LiH₃⁵⁺ as a chain of two pairs: a lower bound from the local energy, built term by term

An electron moves around these fixed nuclei, with positions (x, y, z) in bohr:
  1: charge 3 at (0, 0, −0.28)
  2: charge 1 at (0, 0, 0.92)
  3: charge 1 at (0, 0, 2.72)
  4: charge 1 at (0, 0, 3.92)
E is the ground-state energy. In atomic units, without the constant repulsion between the nuclei, H = −∇²/2 + V, where V is the sum over the nuclei of −(charge)/(distance from the nucleus). Write Δ for ∇².
A variational calculation with many Gaussians gives E ≈ −5.928 (computed). The task is to prove a lower bound without a basis set.

Terms that are alike share a coefficient, and are written as sums:
  Σ is over all the nuclei
  Σ_A is over nucleus 1
  Σ_B is over nucleus 2
  Σ_C is over nucleus 3
  Σ_D is over nucleus 4
  Σ_K is over the pair (1, 2), 1.2 apart
  Σ_L is over the pair (3, 4), 1.2 apart
  Σ_M is over the pair (2, 3), 1.8 apart
Inside a sum, a is the electron's distance from the first nucleus and b from the second. So |∇a| = 1 and Δa = 2/a, and c = ∇a·∇b is the cosine of the angle between the directions to the two nuclei. Also r² = x² + y² + z².

The local energy of φ = exp(−S) is
  W = Hφ/φ = V + ΔS/2 − |∇S|²/2.
For any state ψ, integration by parts gives ⟨ψ|H − W|ψ⟩ = ∫|∇ψ − ψ∇φ/φ|²/2 ≥ 0, so E ≥ inf W (Barta's inequality). Here S must be finite inside the region. It may have cusps, but no kink across a surface, which would add a delta function to W. W is concave in the coefficients of S, so optimizing them is a convex problem with one constraint for each configuration, and only a few constraints are active. Adding a multiple of f to S changes W at the rate Δf/2 − ∇S·∇f. It can raise the best bound by at most its coefficient times the sum of these rates, weighted by the active constraints' Lagrange multipliers. Limits are for ε → 0⁺. Where W diverges, the constraint is that its leading coefficient is not negative, and the rates are those of that coefficient. The rates use the printed coefficients. Multipliers and optimized values are only computed. The multipliers add up to 1, apart from those where W diverges, and negligible ones are left out. “Proved” means that W ≥ the bound was verified for all configurations by interval arithmetic on boxes, with 1/r as a coordinate far away, and with each pole bounded through its coefficient. Proved bounds are rounded down, and the gaps and their percentages come from the bounds and E as printed.

Start with S = α Σ_A(a) + β Σ_B(a) + γ Σ_C(a) + δ Σ_D(a), a product of orbitals on all the nuclei. W's poles at the nuclei must not be negative, so α ≥ 3, β ≥ 1, γ ≥ 1 and δ ≥ 1. But far away all the ∇a are parallel, so |∇S|² tends to at least 36, and the best bound is only −18. S needs each cusp only near its own nucleus.

Each new term comes from a scan of simple ones, with additive constants sized from the variational calculation. Every candidate in turn is added, with all the coefficients roughly optimized, and one is picked by how close its bound comes to the computed E, with a penalty for a long formula. The other candidates shown are sampled afterwards, favouring those that gain, but leaving out any that beat it or nearly tie. Pairs of the candidates shown are tried too, though some may be skipped. A pair is kept only if it looks clearly better than those tried that include the term picked and have no tiny coefficient. The search also tries dropping a term that it added earlier. These tries are reported only when they are adopted.

Round 1. About 320 candidates are tried for a term ηf, including these:
  f = Σ_M(a/(0.5 + b)), Δf = Σ_M(2/(a(0.5 + b)) − 2a/(b(0.5 + b)²) − 2c/(0.5 + b)² + 2a/(0.5 + b)³).
  f = ln(Σ(exp(−1.5a))), for which, with m for the sum, ∇m = Σ((−1.5 exp(−1.5a))∇a), Δm = Σ((2.25 − 3/a) exp(−1.5a)) and Δf = Δm/m − |∇m|²/m².
  f = ln(Σ_A(exp(−3a)) + Σ_B(exp(−3a)) + 1.5 Σ_C(exp(−3a)) + Σ_D(exp(−3a))).
  f = Σ_L(ab/(a + b)), Δf = Σ_L(2a/(b(a + b)) + 2b/(a(a + b)) + 2c/(a + b) − 2a(2 + c)/(a + b)² − 2b(2 + c)/(a + b)² + 4ab(1 + c)/(a + b)³).
  f = ln(10 Σ_A(exp(−1.5a)) + Σ_B(exp(−1.5a)) + Σ_C(exp(−1.5a)) + Σ_D(exp(−1.5a))).
  f = 1/(0.2 + r²), Δf = 8r²/(0.2 + r²)³ − 6/(0.2 + r²)².
With all the coefficients optimized again:
  f | best η | bound
  Σ_M(a/(0.5 + b)) | −0.55 | −9.68
  ln(Σ(exp(−1.5a))) | −0.91 | −6.16
  ln(Σ_A(exp(−3a)) + Σ_B(exp(−3a)) + 1.5 Σ_C(exp(−3a)) + Σ_D(exp(−3a))) | −0.35 | −6.12
  Σ_L(ab/(a + b)) | 5.8 | −11.41
  ln(10 Σ_A(exp(−1.5a)) + Σ_B(exp(−1.5a)) + Σ_C(exp(−1.5a)) + Σ_D(exp(−1.5a))) | −2.1 | −5.99
  1/(0.2 + r²) | no gain (meaning under about 1% of what is left to gain)
Keep ln(10 Σ_A(exp(−1.5a)) + Σ_B(exp(−1.5a)) + Σ_C(exp(−1.5a)) + Σ_D(exp(−1.5a))), so that S = α Σ_A(a) + β Σ_B(a) + γ Σ_C(a) + δ Σ_D(a) + η ln(10 Σ_A(exp(−1.5a)) + Σ_B(exp(−1.5a)) + Σ_C(exp(−1.5a)) + Σ_D(exp(−1.5a))).
With η = −2.1, δ = −0.8, γ = 0.97, β = −0.11 and α = −0.074, E ≥ −5.989 is proved, which leaves a gap of 0.061 to the computed E.
At the optimum, the active constraints are:
  (1) (0.49, 0, −0.01), 0.56 from nucleus 1: multiplier 0.61
  (2) (0, 0, −0.46), 0.18 from nucleus 1: multiplier 0.3
  (3) (0, 0, 0.28), 0.56 from nucleus 1: multiplier 0.07
  (4) (1.98, 0, 0.97), 2.0 from nucleus 2: multiplier 0.02

Round 2. About 320 candidates are tried for a term ζf, including these:
  f = 1/Σ(a), for which, with m for the sum, ∇m = Σ((1)∇a), Δm = Σ(2/a) and Δf = 2|∇m|²/m³ − Δm/m².
  f = Σ_K(ln(0.5 + (a − b)²)), Δf = Σ_K(4(a − b)/(a(0.5 + (a − b)²)) − 4(a − b)/(b(0.5 + (a − b)²)) + 4(1 − c)/(0.5 + (a − b)²) + 8(a − b)²(c − 1)/(0.5 + (a − b)²)²).
  f = Σ_M((a − b)²/(a + b)²), Δf = Σ_M(4(a − b)/(a(a + b)²) − 4(a − b)/(b(a + b)²) + 4(1 − c)/(a + b)² − 4(a − b)²/(a(a + b)³) − 4(a − b)²/(b(a + b)³) + 12(1 + c)(a − b)²/(a + b)⁴).
  f = z²/(0.2 + r²), Δf = 2/(0.2 + r²) − 14z²/(0.2 + r²)² + 8r²z²/(0.2 + r²)³.
With all the coefficients optimized again:
  f | rates at (1), (2), (3), (4) | weighted sum | best ζ | bound
  1/Σ(a) | −0.013, 0.090, −0.16, 0.065 | 0.0092 | 3.8 | −5.961
  Σ_K(ln(0.5 + (a − b)²)) | 3.5, −6.0, 9.2, −0.025 | 0.98 | 0.015 | −5.983
  Σ_M((a − b)²/(a + b)²) | 0.0407, 0.377, −1.54, 0.151 | 0.033 | 0.36 | −5.980
  z²/(0.2 + r²) | 2.3, −7.2, −5.9, 0.12 | −1.2 | −0.0025 | −5.985
Keep 1/Σ(a), so that S = α Σ_A(a) + β Σ_B(a) + γ Σ_C(a) + δ Σ_D(a) + η ln(10 Σ_A(exp(−1.5a)) + Σ_B(exp(−1.5a)) + Σ_C(exp(−1.5a)) + Σ_D(exp(−1.5a))) + ζ/Σ(a).
With ζ = 3.8, η = −2.5, δ = −0.2, γ = 0.28, β = 0.127 and α = −0.63, E ≥ −5.963 is proved, which leaves a gap of 0.035.
At the optimum, the active constraints are:
  (1) (0.41, 0, 0.09), 0.55 from nucleus 1: multiplier 0.6
  (2) (0, 0, −0.55), 0.27 from nucleus 1: multiplier 0.33
  (3) (1.9, 0, 0.01), 1.9 from nucleus 1: multiplier 0.07
  (4) (ε, 0, −0.28), on nucleus 1: εW → α − 1.47η − 0.0142ζ − 3 (to three digits), multiplier 0.6

Round 3. About 320 candidates are tried for a term κf, including these:
  f = ln(Σ_A(exp(−3a)) + Σ_B(exp(−3a)) + Σ_C(exp(−3a)) + 0.5 Σ_D(exp(−3a))).
  f = ln(Σ_A(exp(−6a)) + Σ_B(exp(−6a)) + Σ_C(exp(−6a)) + 30 Σ_D(exp(−6a))).
  f = Σ_K((a − b)³), Δf = Σ_K(−6a²/b + 30a + 6b²/a − 30b − 12ac + 12bc).
One more from the sample is left out, because its weighted sum of rates is unreliable.
With all the coefficients optimized again:
  f | rates at (1), (2), (3), (4) | weighted sum | best κ | bound
  ln(Σ_A(exp(−3a)) + Σ_B(exp(−3a)) + Σ_C(exp(−3a)) + 0.5 Σ_D(exp(−3a))) | 3.16, −1.40, 7.84, −2.92 | 0.23 | 0.032 | −5.954
  ln(Σ_A(exp(−6a)) + Σ_B(exp(−6a)) + Σ_C(exp(−6a)) + 30 Σ_D(exp(−6a))) | 8.4, −3.3, 16, −6.0 | 1.5 | 0.0093 | −5.952
  Σ_K((a − b)³) | −3.9, 13, −0.23, 4.3 | 4.5 | 0.0063 | −5.936
Keep Σ_K((a − b)³), so that S = α Σ_A(a) + β Σ_B(a) + γ Σ_C(a) + δ Σ_D(a) + η ln(10 Σ_A(exp(−1.5a)) + Σ_B(exp(−1.5a)) + Σ_C(exp(−1.5a)) + Σ_D(exp(−1.5a))) + ζ/Σ(a) + κ Σ_K((a − b)³).
With κ = 0.0063, ζ = 3.6, η = −1.92, δ = −0.23, γ = 0.32, β = 0.1407 and α = 0.1977, E ≥ −5.9363 is proved, which leaves a gap of 0.0083.

In all, S = 0.1977 Σ_A(a) + 0.1407 Σ_B(a) + 0.32 Σ_C(a) − 0.23 Σ_D(a) − 1.92 ln(10 Σ_A(exp(−1.5a)) + Σ_B(exp(−1.5a)) + Σ_C(exp(−1.5a)) + Σ_D(exp(−1.5a))) + 3.6/Σ(a) + 0.0063 Σ_K((a − b)³)
gives E ≥ −5.9363. The gap is 0.14% of the binding energy, −E.